Stark shift of aniline at 15 kV/cm

Treat aniline (SMILES Nc1ccccc1) as a rigid rotor with principal axes a, b and c, ignoring nuclear spin and any torsion or inversion (whose tunnelling can average away a component of a real dipole). Its calculated dipole (B3LYP/def2-SVPD) is 1.43 D along the a axis and 0.87 D along the c axis. With no angular momentum about the field, a state is a function of the field's direction n = (x, y, z) in the frame (a, b, c). In GHz, with its rounded rotational constants, a coupling of 0.5034 per D·kV/cm and L = −i n×∇ on the unit sphere,

H = 5.6 L_x² + 2.58 L_y² + 1.77 L_z² − 10.8x − 6.6z.

Bound its lowest eigenvalue E, and how well 15 kV/cm orients the dipole. All claims are about this model, not about experiment.

Bounds, including derived ones and any figure marked "at least", are rounded outwards (lower ones down, upper ones up), and the field term's minimum is rounded down. Gaps and percentages come from the printed bounds.

The field term alone gives E ≥ −12.6571. To use the kinetic energy, take Barta's bound E ≥ min Hψ/ψ with ψ = exp(k·n). The linear part of this local energy is (4.35k_x − 10.8)x + (8.18k_z − 6.6)z, when k_y = 0, and the rest is −5.6(n×k)_x² − 2.58(n×k)_y² − 1.77(n×k)_z². Cancelling the linear part, with k ≈ (2.48, 0, 0.807), proves E ≥ −17.6, worse than before. The better choice k = (1.19, 0, 0.511) has

Hψ/ψ ≈ −5.6235x − 2.42z − 0.6737x² + 3.1377xz − 3.9688y² − 3.6535z².

Add 4.331(x² + y² + z² − 1), which is zero, and complete the squares:

3.657(x + 0.429z − 0.7688)² + 0.3622y² + 0.004464(z − 0.8638)² − 6.496.

Done in exact fractions, this gives E ≥ −6.497.

From above, k = (1.44, 0, 0.6) has |⟨n⟩| = coth 2|k| − 1/(2|k|) = 0.683395, with |k| = 1.56000, and energy (0.683395/1.56000)(2.175·1.44² + 4.09·0.6² − 10.8·1.44 − 6.6·0.6). Hence E ≤ −5.926.

For a convergent ladder, keep the spherical harmonics up to J, and within the rest replace the field term by its minimum, about −12.6571. That lowers H and leaves only shell J + 1 coupled; higher shells lie above 1.77(J + 2)(J + 3) − 12.6571. At J = 0 the coupled levels solve E = −10.8²/[3(−8.31 − E)] − 6.6²/[3(−4.48 − E)], the rest of shell 1 lies at −5.29, and the bound is the least of all these.

J | lower | Ritz (upper) | gap/|E| | time
0 | −13 | 0 | 218% | 6 ms
1 | −7.2 | −5.1 | 35% | 5 ms
2 | −5.991 | −5.917 | 1.2% | 5 ms
3 | −5.9641 | −5.9627 | 0.023% | 7 ms
4 | −5.963758 | −5.963746 | 0.00020% | 7 ms
5 | −5.9637555 | −5.9637554 | 1.7×10⁻⁶% | 10 ms

So the exponentials miss E by 8.9% from below and 0.63% from above, and the ladder passes them at J = 2 and J = 3. Second-order perturbation theory, −(10.8²/4.35 + 6.6²/8.18)/3 = −10.71, is too low by at least 4.7. Harmonic libration about the field, with quanta 8.081 and 8.436, gives half their sum less 12.6571, or −4.399, too high by at least 1.5. Taken alone, the dipole along a gives [−5.0974, −5.0973] and the dipole along c gives [−1.5669, −1.5668]; their sum is too low by at least 0.70.

E is concave in the field, and its slope against the relative field is −√(10.8² + 6.6²)⟨cos⟩, for the angle between dipole and field. At 14.85 and 15.15 kV/cm it is at least −5.87856 and −6.04917, against at most −5.96375 midway. So (−5.87856 + 5.96375)/0.01 ≤ √(10.8² + 6.6²)⟨cos⟩ ≤ (−5.96375 + 6.04917)/0.01, and for aniline ⟨cos⟩ lies in [0.6730, 0.6749]. The last Ritz state has ⟨n⟩ = (0.633, 0, 0.257), uncertified, for a dipole along (0.853, 0, 0.521). The next eigenvalue of this H, 4.35 above E without a field, lies in [3.522141, 3.522143] by the last row's matrices, which is 9.48589 to 9.48590 above it.

Gaps and ratios use the printed bounds unless stated. Intermediate decimals and uncertified values are each rounded from full precision, but the libration estimate uses the printed ones. The comparisons with E use the table's best bounds, which are tighter than the worked exponentials'.